Do 5gφ and 6gσ cross in AlN¹⁹⁺?

An electron in ℝ³ has H = −½Δ − 13/r_A − 7/r_B in atomic units, with A and B fixed R apart. In ξ = (r_A+r_B)/R and η = (r_B−r_A)/R, the level 5gφ has axial angular momentum m = 3, no node in ξ and one node in η, and 6gσ has m = 0, one node in ξ and 4 nodes in η (the names are those of the united atom). Are their energies E(R) ever equal?

Bounds are rounded outwards (lower ones down, upper ones up). The column "apart by at least" and the percentage come from the printed bounds.

5gφ starts from charge 20's 5g as −8 + 0.2941R². 4fφ and 5gφ never cross, so at large R they end at −169/32 (n = 4 on A) and −169/50 (n = 5 on A), 5gφ with parabolic numbers n₁ = 0, n₂ = 1. There it is about −169/50 − 7/R − 105/(26R²).
6gσ starts from charge 20's 6g as −50/9 − 0.4863R². 2sσ, 3pσ, 4dσ, 5fσ and 6gσ never cross, so at large R they end at −169/8 (n = 2 on A), −169/18 (n = 3 on A), −49/8 (n = 2 on B), −169/32 (n = 4 on A) and −169/50 (n = 5 on A), 6gσ with parabolic numbers n₁ = 1, n₂ = 3. There it is about −169/50 − 7/R − 105/(13R²).
These series put 5gφ lower at small R and 6gσ lower at large R.

With E = −2p²/R², 2r_Ar_B(H−E) is the sum of X = −∂(ξ²−1)∂ + m²/(ξ²−1) + p²(ξ²−1) − 20Rξ on ξ > 1 and Y = −∂(1−η²)∂ + m²/(1−η²) + p²(1−η²) − 6Rη on |η| < 1. 5gφ pairs X's lowest eigenvalue α with Y's second β, and 6gσ the second with the fifth. As α + β grows with p and vanishes at the level, a level is above a trial energy exactly when its α + β > 0 there. On Laguerre and Legendre series, X and Y are diagonal plus a sum of squares. Dropping the squares beyond a cut gives exact floors under α and β, and zeroing the coefficients beyond it gives ceilings.
At R = 1.2 and p = 2.3, 5gφ has α ≤ −24.4 and β ≤ 23.8, so α + β ≤ −0.6; 6gσ has α ≥ −21.5 and β ≥ 22.9, so α + β ≥ 1.4. So 5gφ < −2(2.3/1.2)² < 6gσ.
At R = 2 and p = 3.8, 5gφ has α ≥ −28.1 and β ≥ 30.5, so α + β ≥ 2.4; 6gσ has α ≤ −29.0 and β ≤ 28.3, so α + β ≤ −0.7. So 6gσ < −2(3.8/2)² < 5gφ.
Hence they cross between 1.2 and 2. At 2, cuts at N Laguerre and L Legendre terms give:
N | L | 6gσ | 5gφ | apart by at least | time
3 | 6 | [−7.99, −7.07] | [−6.80, −6.78] | 0.27 | 10 ms
4 | 8 | [−7.53, −7.42] | [−6.79, −6.78] | 0.63 | 10 ms

Bisecting [1.2, 2], with cuts that enclose each level to 1/30 of their difference before rounding:
R | 5gφ | 6gσ | lower | N, L (each the larger of the two levels')
1.5 | [−7.256, −7.255] | [−7.233, −7.232] | 5gφ | 5, 10
1.8 | [−6.99, −6.97] | [−7.43, −7.41] | 6gσ | 4, 9
1.6 | [−7.17, −7.16] | [−7.33, −7.32] | 6gσ | 5, 9
1.55 | [−7.212, −7.209] | [−7.284, −7.281] | 6gσ | 5, 9
1.52 | [−7.238, −7.237] | [−7.254, −7.253] | 6gσ | 5, 10
1.51 | [−7.2462, −7.2461] | [−7.2431, −7.2429] | 5gφ | 5, 10
1.515 | [−7.2417, −7.2416] | [−7.2482, −7.2480] | 6gσ | 5, 10
A crossing lies in [1.51, 1.515], a range of 0.33%. The product RE falls as R grows, by the virial theorem, so the energy there is between 1.515×(−7.2417)/1.51 ≥ −7.266 and 1.51×(−7.2461)/1.515 ≤ −7.222, using long cuts for 5gφ's floor at 1.515 and its ceiling at 1.51.

There, uncertified, 5gφ has kinetic energy 5.88, ⟨ξ⟩ = 2.03 and ⟨η⟩ = 0.02 in its eigenfunctions of X and Y, and 6gσ has 8.78, 1.64 and −0.10, so the slopes differ by 2.90/1.51 ≈ 1.9.

Since RE falls, on a stretch [x, y] the difference 5gφ − 6gσ is at least (y × 5gφ's floor at y − x × 6gσ's ceiling at x)/y:
on [3.12, 4], (3.12×6.82 − 4×5.29)/4 ≥ 0.0296;
on [2.54, 3.12], (2.54×7.23 − 3.12×5.83)/3.12 ≥ 0.0559;
on [2.21, 2.54], (2.21×7.38 − 2.54×6.3)/2.54 ≥ 0.121;
on [2, 2.21], (2×7.43 − 2.21×6.6)/2.21 ≥ 0.123.
That excludes a crossing from 2 to 4.